Local energies for two electrons on a graph of six sites and seven bonds

The bonds ⟨ij⟩ are 1–2, 1–3, 2–3, 3–4, 4–5, 4–6, 5–6. An up and a down electron hop with amplitude −t, and have energy U on the same site and V on bonded sites. Enclose the lowest eigenvalue E₀ for
  (a) t = 2; U = 3; V = −1
  (b) t = 2 on 1–2, 5–6 and 1 elsewhere; U = 12; V = 3
  (c) t = 1; U = 12; V = −4

Bounds are rounded outwards (lower ones down, upper ones up). Percentages come from the rounded numbers as printed.

(a) Let ψ depend on the particles' sites, in the order named. No off-diagonal element is positive, so by Perron–Frobenius some ground state is nonnegative and has every symmetry. Up to the site permutations (1 5 2 6)(3 4) and (1 2), and exchanging the electrons, the amplitudes (with their weights) are ψ₁ on [1,1] (4), ψ₂ on [1,2] (4), ψ₃ on [1,3] (8), ψ₄ on [1,4] (8), ψ₅ on [1,5] (8), ψ₆ on [3,3] (2), ψ₇ on [3,4] (2). The weight w counts the configurations that share an amplitude. H is symmetric for the squared norm Σ wψ², and ⟨H⟩ = Σ wψ(Hψ)/Σ wψ². On the amplitudes, H acts as
  (Hψ)₁ = 3ψ₁ − 4ψ₂ − 4ψ₃
  (Hψ)₂ = −4ψ₁ − ψ₂ − 4ψ₃
  (Hψ)₃ = −2ψ₁ − 2ψ₂ − 3ψ₃ − 2ψ₄ − 2ψ₆
  (Hψ)₄ = −2ψ₃ − 2ψ₄ − 4ψ₅ − 2ψ₇
  (Hψ)₅ = −4ψ₄ − 4ψ₅
  (Hψ)₆ = −8ψ₃ + 3ψ₆ − 4ψ₇
  (Hψ)₇ = −8ψ₄ − 4ψ₆ − ψ₇
The row sums are −5, −9, −11, −10, −8, −9, −13, so E₀ ≥ −13 (Gershgorin).

For any positive ψ, the lowest level is a weighted average of the entry-by-entry ratios Hψ/ψ, as the overlap of ψ with that nonnegative ground state shows. So the least ratio is a lower bound (Barta), while ⟨H⟩ is an upper bound. ψ = (2, 3, 3, 3, 2, 3, 4) gives Hψ = (−18, −23, −31, −28, −20, −31, −40), with ratios of about −9, −7.67, −10.33, −9.33, −10, −10.33, −10. The least gives E₀ ≥ −31/3 ≥ −10.3334, and ⟨H⟩ = (−144 − 276 − 744 − 672 − 320 − 186 − 320)/(16 + 36 + 72 + 72 + 32 + 18 + 32) = −1331/139 ≤ −9.5755.

ψ = (8, 10, 14, 14, 10, 15, 20) gives Hψ = (−72, −98, −136, −136, −96, −147, −192), with ratios of about −9, −9.8, −9.71, −9.71, −9.6, −9.8, −9.6. The least gives E₀ ≥ −49/5 = −9.8, and ⟨H⟩ = (−2304 − 3920 − 15232 − 15232 − 7680 − 4410 − 7680)/(256 + 400 + 1568 + 1568 + 800 + 450 + 800) ≤ −9.6641.

ψ = (32, 42, 59, 59, 42, 64, 84) gives Hψ = (−308, −406, −571, −572, −404, −616, −812), with ratios of about −9.625, −9.67, −9.68, −9.69, −9.62, −9.625, −9.67. The least gives E₀ ≥ −572/59 ≥ −9.6950, and ⟨H⟩ = (−39424 − 68208 − 269512 − 269984 − 135744 − 78848 − 136416)/(4096 + 7056 + 27848 + 27848 + 14112 + 8192 + 14112) ≤ −9.6658.

Hence −9.6950 ≤ E₀ ≤ −9.6658, a gap of 0.34% of the trial energy's depth below the best unsymmetrized configuration (at −1). Numerically (uncertified) E₀ ≈ −9.6659, so the lower bound has over 99% of the slack.

(b) Now
  (Hψ)₁ = 12ψ₁ − 4ψ₂ − 2ψ₃
  (Hψ)₂ = −4ψ₁ + 3ψ₂ − 2ψ₃
  (Hψ)₃ = −ψ₁ − ψ₂ + ψ₃ − ψ₄ − ψ₆
  (Hψ)₄ = −ψ₃ − 2ψ₄ − 2ψ₅ − ψ₇
  (Hψ)₅ = −2ψ₄ − 4ψ₅
  (Hψ)₆ = −4ψ₃ + 12ψ₆ − 2ψ₇
  (Hψ)₇ = −4ψ₄ − 2ψ₆ + 3ψ₇
The row sums are 6, −3, −3, −6, −6, 6, −3, so E₀ ≥ −6.

ψ = (1, 1, 1, 3, 4, 1, 2) gives Hψ = (6, −3, −5, −17, −22, 4, −8), with ratios of about 6, −3, −5, −5.67, −5.5, 4, −4. The least gives E₀ ≥ −17/3 ≥ −5.6667, and ⟨H⟩ = (24 − 12 − 40 − 408 − 704 + 8 − 32)/(4 + 4 + 8 + 72 + 128 + 2 + 8) = −582/113 ≤ −5.1504.

ψ = (1, 1, 2, 8, 11, 1, 4) gives Hψ = (4, −5, −9, −44, −60, −4, −22), with ratios of about 4, −5, −4.5, −5.5, −5.45, −4, −5.5. The least gives E₀ ≥ −11/2 = −5.5, and ⟨H⟩ = (16 − 20 − 144 − 2816 − 5280 − 8 − 176)/(4 + 4 + 32 + 512 + 968 + 2 + 32) = −602/111 ≤ −5.4234.

ψ = (3, 5, 11, 56, 77, 6, 28) gives Hψ = (−6, −19, −59, −305, −420, −28, −152), with ratios of about −2, −3.8, −5.36, −5.45, −5.45, −4.67, −5.43. The least gives E₀ ≥ −60/11 ≥ −5.4546, and ⟨H⟩ = (−72 − 380 − 5192 − 136640 − 258720 − 336 − 8512)/(36 + 100 + 968 + 25088 + 47432 + 72 + 1568) ≤ −5.4455.

Hence −5.4546 ≤ E₀ ≤ −5.4455, a gap of 0.17% of the trial energy's depth below the best unsymmetrized configuration (at 0). Numerically E₀ ≈ −5.44694, so the lower bound has 84% of the slack.

(c) Now
  (Hψ)₁ = 12ψ₁ − 2ψ₂ − 2ψ₃
  (Hψ)₂ = −2ψ₁ − 4ψ₂ − 2ψ₃
  (Hψ)₃ = −ψ₁ − ψ₂ − 5ψ₃ − ψ₄ − ψ₆
  (Hψ)₄ = −ψ₃ − ψ₄ − 2ψ₅ − ψ₇
  (Hψ)₅ = −2ψ₄ − 2ψ₅
  (Hψ)₆ = −4ψ₃ + 12ψ₆ − 2ψ₇
  (Hψ)₇ = −4ψ₄ − 2ψ₆ − 4ψ₇
The row sums are 8, −8, −9, −5, −4, 6, −10, so E₀ ≥ −10.

ψ = (1, 4, 5, 2, 1, 2, 4) gives Hψ = (−6, −28, −34, −13, −6, −4, −28), with ratios −6, −7, −6.8, −6.5, −6, −2, −7. The least gives E₀ ≥ −7, and ⟨H⟩ = (−24 − 448 − 1360 − 208 − 48 − 16 − 224)/(4 + 64 + 200 + 32 + 8 + 8 + 32) = −194/29 ≤ −6.6896.

ψ = (4, 17, 19, 7, 3, 6, 15) gives Hψ = (−24, −114, −129, −47, −20, −34, −100), with ratios of about −6, −6.71, −6.79, −6.71, −6.67, −5.67, −6.67. The least gives E₀ ≥ −129/19 ≥ −6.7895, and ⟨H⟩ = (−384 − 7752 − 19608 − 2632 − 480 − 408 − 3000)/(64 + 1156 + 2888 + 392 + 72 + 72 + 450) ≤ −6.7263.

ψ = (17, 74, 84, 30, 13, 25, 62) gives Hψ = (−112, −498, −566, −202, −86, −160, −418), with ratios of about −6.59, −6.73, −6.74, −6.73, −6.62, −6.4, −6.74. The least gives E₀ ≥ −209/31 ≥ −6.7420, and ⟨H⟩ = (−7616 − 147408 − 380352 − 48480 − 8944 − 8000 − 51832)/(1156 + 21904 + 56448 + 7200 + 1352 + 1250 + 7688) ≤ −6.7283.

Hence −6.7420 ≤ E₀ ≤ −6.7283, a gap of 0.50% of the trial energy's depth below the best unsymmetrized configuration (at −4). Numerically E₀ ≈ −6.7284, so the lower bound has over 99% of the slack.